Counting the levels of a Coulomb-plus-square-root potential for bottom–charm mesons

In the continuum in three dimensions, H = −0.4∇² + V(r), in GeV and GeV⁻¹, for a reduced mass of 1.25, with V(r) = −0.2/r + 0.7√r. For E = 2.5, 2.2 and 1.9, limit the number N(ℓ) of levels below E with angular momentum ℓ, and the total Σ(2ℓ + 1)N(ℓ).

Limits and their constants are rounded outwards to the digits shown (lower ones down, upper ones up), before being turned into whole counts; bounds on q may have an extra margin. The tables' limits and the percentages come from the printed numbers.

In t = ln r, N(ℓ) counts the levels of −d²/dt² − q below −λ², where λ = ℓ + ½ and q = r²(E − V)/0.4. At E = 2.5, q = 0.25(2r + 25r² − 7r^(5/2)), which peaks at r ≈ 8.2 and vanishes at 12.9. As q ≤ 87.41 ≤ 9.5², only ℓ ≤ 8 can count (Hardy). Each nodal interval needs its own share of ∫q₊^p dt, where q₊ = max(q, 0) (Bargmann for p = 1, otherwise Glaser–Martin–Grosse–Thirring):
∫q₊ dt ≈ 108.1002, times 1/2, gives N ≤ 54.06/λ
∫q₊² dt ≈ 6382.2, times 3/16, gives N ≤ 1197/λ³
∫q₊⁴ dt ≈ 3.3697×10⁷, times 945/8192, gives N ≤ 3888000/λ⁷
∫√q₊ dt ≈ 18.018, times 2/π, gives N ≤ 11.48, as V is monotonic (Calogero–Cohn)
Solvable wells in t, with y ∝ r^b, give both limits. Morse's c + A(2y − y²) has ⌈(√A − √(λ² − c))/|b| − ½⌉ levels. Pöschl and Teller's c + Ay/(1 + y)² has ⌈(√(A + b²/4) − 2√(λ² − c))/b − ½⌉ levels. A negative count means none. Interval arithmetic proves:
(a) Aimed at ℓ = 0, y = (r/8.2)^(3/2) allows q ≥ −5.48 + 91(2y − y²), so N ≥ ⌈5.859 − 2√(λ² + 5.48)/3⌉.
(b) Aimed at ℓ = 6, y = (r/7.5)⁴ allows q ≤ 27.34 + 272y/(1 + y)², so N ≤ ⌈3.654 − √(λ² − 27.34)/2⌉ for λ² > 27.34.
(c) Aimed at ℓ = 0, y = (r/8.2)^(5/4) allows q ≤ 0.01 + 89(2y − y²), so N ≤ ⌈7.048 − 4√(λ² − 0.01)/5⌉.
The table has the three integral limits that depend on λ, which are to be rounded down, and the lettered ones, which are to be rounded up. Then come the range that all the limits prove, Calogero and Cohn's included, and the true N from a validated node count.
ℓ | p=1 | p=2 | p=4 | (a) | (b) | (c) | proved | N
0 | 108.2 | 9580 | 498000000 | 4.26 | none | 6.66 | 5–7 | 5
1 | 36.1 | 355 | 228000 | 4.005 | none | 5.86 | 5–6 | 5
2 | 21.7 | 76.7 | 6380 | 3.57 | none | 5.05 | 4–6 | 4
3 | 15.5 | 27.92 | 605 | 3.05 | none | 4.25 | 4–5 | 4
4 | 12.1 | 13.2 | 105 | 2.47 | none | 3.45 | 3–4 | 3
5 | 9.83 | 7.20 | 25.6 | 1.87 | 2.81 | 2.65 | 2–3 | 2
6 | 8.32 | 4.36 | 7.94 | 1.25 | 1.73 | 1.85 | 2 | 2
7 | 7.21 | 2.84 | 2.92 | 0.62 | 0.97 | 1.05 | 1 | 1
8 | 6.36 | 1.95 | 1.22 | −0.02 | 0.31 | 0.25 | 0–1 | 1
The total, 175, is bracketed by 5 + 15 + 20 + 28 + 27 + 22 + 26 + 15 = 158 and 7 + 18 + 30 + 35 + 36 + 33 + 26 + 15 + 17 = 217. For ℓ ≤ 8, Bargmann alone allows 944, and all the integrals 451. Numerically, as λ rises from ½, N drops at λ ≈ 2.028, 3.713, 5.358, 6.973 and 8.562. These have Σλ ≈ 26.634 and Σλ³ ≈ 1180.1, which are 49% and 99% of their Lieb–Thirring limits, 54.06 and 1197.

At E = 2.2, q = 0.5r + 5.5r² − 1.75r^(5/2), which peaks at r ≈ 6.4 and vanishes at 10.1. As q ≤ 47.15 ≤ 7.5², only ℓ ≤ 6 can count. The integrals are about 58.645, 1864.5, 2862600 and 13.389, so N ≤ 29.33/λ, 349.6/λ³, 330300/λ⁷ and 8.53.
(a) Aimed at ℓ = 4, y = (r/6.4)^(3/2) allows q ≥ −3.25 + 50(2y − y²), so N ≥ ⌈4.214 − 2√(λ² + 3.25)/3⌉.
(b) Aimed at ℓ = 0, y = (r/6.1)^(3/2) allows q ≥ −0.92 + 40(2y − y²), so N ≥ ⌈3.716 − 2√(λ² + 0.92)/3⌉.
(c) Aimed at ℓ = 4, y = (r/5.7)⁴ allows q ≤ 13.04 + 164y/(1 + y)², so N ≤ ⌈2.741 − √(λ² − 13.04)/2⌉ for λ² > 13.04.
(d) Aimed at ℓ = 0, y = (r/6.4)^(5/4) allows q ≤ 0.01 + 48(2y − y²), so N ≤ ⌈5.043 − 4√(λ² − 0.01)/5⌉.
ℓ | p=1 | p=2 | p=4 | (a) | (b) | (c) | (d) | proved | N
0 | 58.7 | 2800 | 42300000 | 2.96 | 2.99 | none | 4.66 | 3–5 | 4
1 | 19.6 | 104 | 19400 | 2.65 | 2.52 | none | 3.85 | 3–4 | 3
2 | 11.8 | 22.4 | 542 | 2.15 | 1.93 | none | 3.05 | 3–4 | 3
3 | 8.38 | 8.16 | 51.4 | 1.58 | 1.29 | none | 2.25 | 2–3 | 2
4 | 6.52 | 3.84 | 8.84 | 0.98 | 0.64 | 1.40 | 1.45 | 1–2 | 1
5 | 5.34 | 2.11 | 2.17 | 0.35 | −0.01 | 0.67 | 0.65 | 1 | 1
6 | 4.52 | 1.28 | 0.68 | −0.29 | −0.67 | 0.04 | −0.15 | 0 | 0
The total, 62, is bracketed by 3 + 9 + 15 + 14 + 9 + 11 = 61 and 5 + 12 + 20 + 21 + 18 + 11 = 87.

At E = 1.9, q = 0.25(2r + 19r² − 7r^(5/2)), which peaks at r ≈ 4.8 and vanishes at 7.57. As q ≤ 23.51 ≤ 5.5², only ℓ ≤ 4 can count. The integrals are about 29.518, 466.65, 177940 and 9.6220, so N ≤ 14.76/λ, 87.50/λ³, 20530/λ⁷ and 6.13.
(a) Aimed at ℓ = 0, y = (r/4.8)^(3/2) allows q ≥ −1.08 + 24(2y − y²), so N ≥ ⌈2.765 − 2√(λ² + 1.08)/3⌉.
(b) Aimed at ℓ = 0, y = (r/4.8)^(5/4) allows q ≤ 0.01 + 24(2y − y²), so N ≤ ⌈3.420 − 4√(λ² − 0.01)/5⌉.
ℓ | p=1 | p=2 | p=4 | (a) | (b) | proved | N
0 | 29.6 | 700 | 2630000 | 1.99 | 3.03 | 2–4 | 3
1 | 9.84 | 25.93 | 1210 | 1.54 | 2.23 | 2–3 | 2
2 | 5.91 | 5.60 | 33.7 | 0.96 | 1.43 | 1–2 | 1
3 | 4.22 | 2.05 | 3.20 | 0.33 | 0.63 | 1 | 1
4 | 3.28 | 0.97 | 0.55 | −0.32 | −0.17 | 0 | 0
The total, 21, is bracketed by 2 + 6 + 5 + 7 = 20 and 4 + 9 + 10 + 7 = 30.